Slowest relaxation of recombination at two loci

N particles react by
A + E ⇌ B + D, k = 3 forward, 1 back
A + F ⇌ C + D, k = 1 forward, 1 back
B + F ⇌ C + E, k = 1 forward, 3 back
at rates k·nn′/N, or k·n(n − 1)/N for like reactants. Bound the master equation's least nonzero decay rate Δ, over all compositions, as N → ∞.

Write dp/dt = −Hp/N. Detailed balance holds at A:B:C:D:E:F = 3:3:1:3:1:1, so H is similar to a sum of positive terms hᵢⱼ, one for each pair of particles. It conserves n(B) + n(C) − n(D), n(B) + n(E) and n(C) + n(F). Two particles: H = [[3,−1], [−3,1]] on AE,BD; H = [[1,−1], [−1,1]] on AF,CD; H = [[1,−3], [−1,3]] on BF,CE; and H = 0 on any other pair. So a pair term has norm 4.

Upper bounds. The fractions obey a′ = −3ae − af + bd + cd, b′ = 3ae − bd − bf + 3ce, c′ = af + bf − cd − 3ce, d′ = 3ae + af − bd − cd, e′ = −3ae + bd + bf − 3ce, f′ = −af − bf + cd + 3ce. Near an equilibrium, linear observables are eigenfunctions up to an error of order 1/√N, so each nonzero eigenvalue x of the linearized dynamics is at least Δ. Among the species present, its matrix is minus the Jacobian. For absent species it is instead minus the rate matrix of one such particle in that background, which counts as lost when a reaction leaves two of them. A search for equilibria with low x gave these examples. By composition A:B:C:D:E:F,
1:0:0:0:0:0 has [[0,0,0,0,0,0], [0,0,0,0,0,0], [0,0,0,0,0,0], [0,0,0,0,0,0], [0,0,0,0,3,0], [0,0,0,0,0,1]], x⁴(x − 1)(x − 3) = 0, so Δ ≤ 1.
0:1:0:0:0:0 has [[0,0,0,0,0,0], [0,0,0,0,0,0], [0,0,0,0,0,0], [0,0,0,1,0,0], [0,0,0,0,0,0], [0,0,0,0,0,1]], x⁴(x − 1)² = 0, so Δ ≤ 1.
0:0:1:0:0:0 has [[0,0,0,0,0,0], [0,0,0,0,0,0], [0,0,0,0,0,0], [0,0,0,1,0,0], [0,0,0,0,3,0], [0,0,0,0,0,0]], x⁴(x − 1)(x − 3) = 0, so Δ ≤ 1.
0:0:0:1:0:0 has [[0,0,0,0,0,0], [0,1,0,0,0,0], [0,0,1,0,0,0], [0,0,0,0,0,0], [0,0,0,0,0,0], [0,0,0,0,0,0]], x⁴(x − 1)² = 0, so Δ ≤ 1.
0:0:0:0:0:1 has [[1,0,0,0,0,0], [0,1,0,0,0,0], [0,0,0,0,0,0], [0,0,0,0,0,0], [0,0,0,0,0,0], [0,0,0,0,0,0]], x⁴(x − 1)² = 0, so Δ ≤ 1.
0:0:0:1:0:1 has [[1,0,−1,0,0,0], [0,2,0,0,0,0], [−1,0,1,0,0,0], [0,0,0,0,0,0], [0,0,0,0,0,0], [0,0,0,0,0,0]]/2, x⁴(x − 1)² = 0, so Δ ≤ 1.

Lower bounds. H² sums products of pair terms that coincide (≥ 0), share one particle (T) or are disjoint (R ≥ 0). If T + tR ≥ κH for n particles and some fixed t, averaging over the n-subsets of N particles gives T + tR(n − 3)/(N − 3) ≥ κH(N − 2)/(n − 2). For large N the left side is at most H², so Δ ≥ κ/(n − 2). For n = 3, κ is the least generalized eigenvalue away from the zero mode. On the classes of connected states on which H acts, leaving out repeated spectra:
AAE,ABD: H = [[6,−1], [−6,1]], T = [[18,−3], [−18,3]], κ = 3
AAF,ACD: H = [[2,−1], [−2,1]], T = [[2,−1], [−2,1]], κ = 1
ABF,ACE,BCD: H = [[2,−3,−1], [−1,6,−1], [−1,−3,2]], T = [[2,−9,1], [−3,18,−3], [1,−9,2]], (3κ − 1)(κ − 3) = 0, κ = 1/3
AEF,BDF,CDE: H = [[4,−1,−1], [−3,2,−3], [−1,−1,4]], T = [[6,−1,−3], [−3,2,−3], [−3,−1,6]], (κ − 1)(5κ − 9) = 0, κ = 1
So Δ ≥ 1/3.
For n = 4, t = 1, κ is the least generalized eigenvalue away from the zero mode. On the classes of connected states on which H acts, leaving out repeated spectra:
AAAE,AABD: H = [[9,−1], [−9,1]], T + R = [[54,−6], [−54,6]], κ = 6
AAAF,AACD: H = [[3,−1], [−3,1]], T + R = [[6,−2], [−6,2]], κ = 2
AABE,ABBD: H = [[6,−2], [−6,2]], T + R = [[24,−8], [−24,8]], κ = 4
AABF,AACE,ABCD: H = [[3,−3,−1], [−1,9,−1], [−2,−6,2]], T + R = [[6,−18,0], [−6,54,−6], [0,−36,6]], (2κ − 3)(κ − 6) = 0, κ = 3/2
AAEE,ABDE,BBDD: H = [[12,−1,0], [−12,4,−4], [0,−3,4]], T + R = [[108,−12,4], [−144,24,−16], [36,−12,12]], κ² − 12κ + 24 = 0, κ = 6 − 2√3
AAEF,ABDF,ACDE,BCDD: H = [[8,−1,−1,0], [−6,3,−3,−2], [−2,−1,7,−2], [0,−1,−3,4]], T + R = [[44,−6,−10,4], [−36,10,−6,−4], [−20,−2,34,−12], [12,−2,−18,12]], (κ − 4)(7κ² − 56κ + 76) = 0, κ = (28 − 6√7)/7
AAFF,ACDF,CCDD: H = [[4,−1,0], [−4,2,−4], [0,−1,4]], T + R = [[12,−4,4], [−16,8,−16], [4,−4,12]], (κ − 2)(κ − 4) = 0, κ = 2
ABBF,ABCE,BBCD: H = [[3,−3,−1], [−2,6,−2], [−1,−3,3]], T + R = [[6,−12,2], [−8,24,−8], [2,−12,6]], (κ − 1)(κ − 4) = 0, κ = 1
ABEF,ACEE,BBDF,BCDE: H = [[5,−6,−2,−1], [−1,12,0,−1], [−3,0,4,−3], [−1,−6,−2,5]], T + R = [[20,−72,−8,4], [−12,108,4,−12], [−12,36,12,−12], [4,−72,−8,20]], (3κ − 8)(κ² − 12κ + 24) = 0, κ = 6 − 2√3
ADEF,BDDF,CDDE: H = [[4,−2,−2], [−3,3,−3], [−1,−1,5]], T + R = [[10,−4,−8], [−6,6,−6], [−4,−2,14]], (κ − 2)(κ − 3) = 0, κ = 2
AEEF,BDEF,CDEE: H = [[7,−1,−1], [−6,2,−6], [−1,−1,7]], T + R = [[30,−4,−6], [−24,8,−24], [−6,−4,30]], (κ − 4)(2κ − 9) = 0, κ = 4
So Δ ≥ 1/2.

Lower bounds on Δ as n grows. Knabe's version uses only the n-particle gap ε and the pair term's norm, and the other columns are κ/(n − 2):
n | largest matrix | gap ε of H ≥ | Knabe (ε − 4)/(n − 2) | t = 0 | t = 1 | t = 100 | seconds
3 | 3 | 3 | none | 1/3 | 1/3 | 1/3 | 0.1
4 | 4 | 4 | none | 1/2 | 1/2 | 1/2 | 0.2
5 | 5 | 5 | 1/3 | 3/5 | 3/5 | 3/5 | 0.5
7 | 8 | 7 | 3/5 | 5/7 | 5/7 | 5/7 | 1
10 | 14 | 10 | 3/4 | 4/5 | 4/5 | 4/5 | 4

So 4/5 ≤ Δ ≤ 1, a width of 20% of the upper bound. A worst state (uncertified) at n = 10, t = 100 has mean composition 5:80:5:5:≈0:5%, against 0:100:0:0:0:0% for the nearest tied best equilibrium above.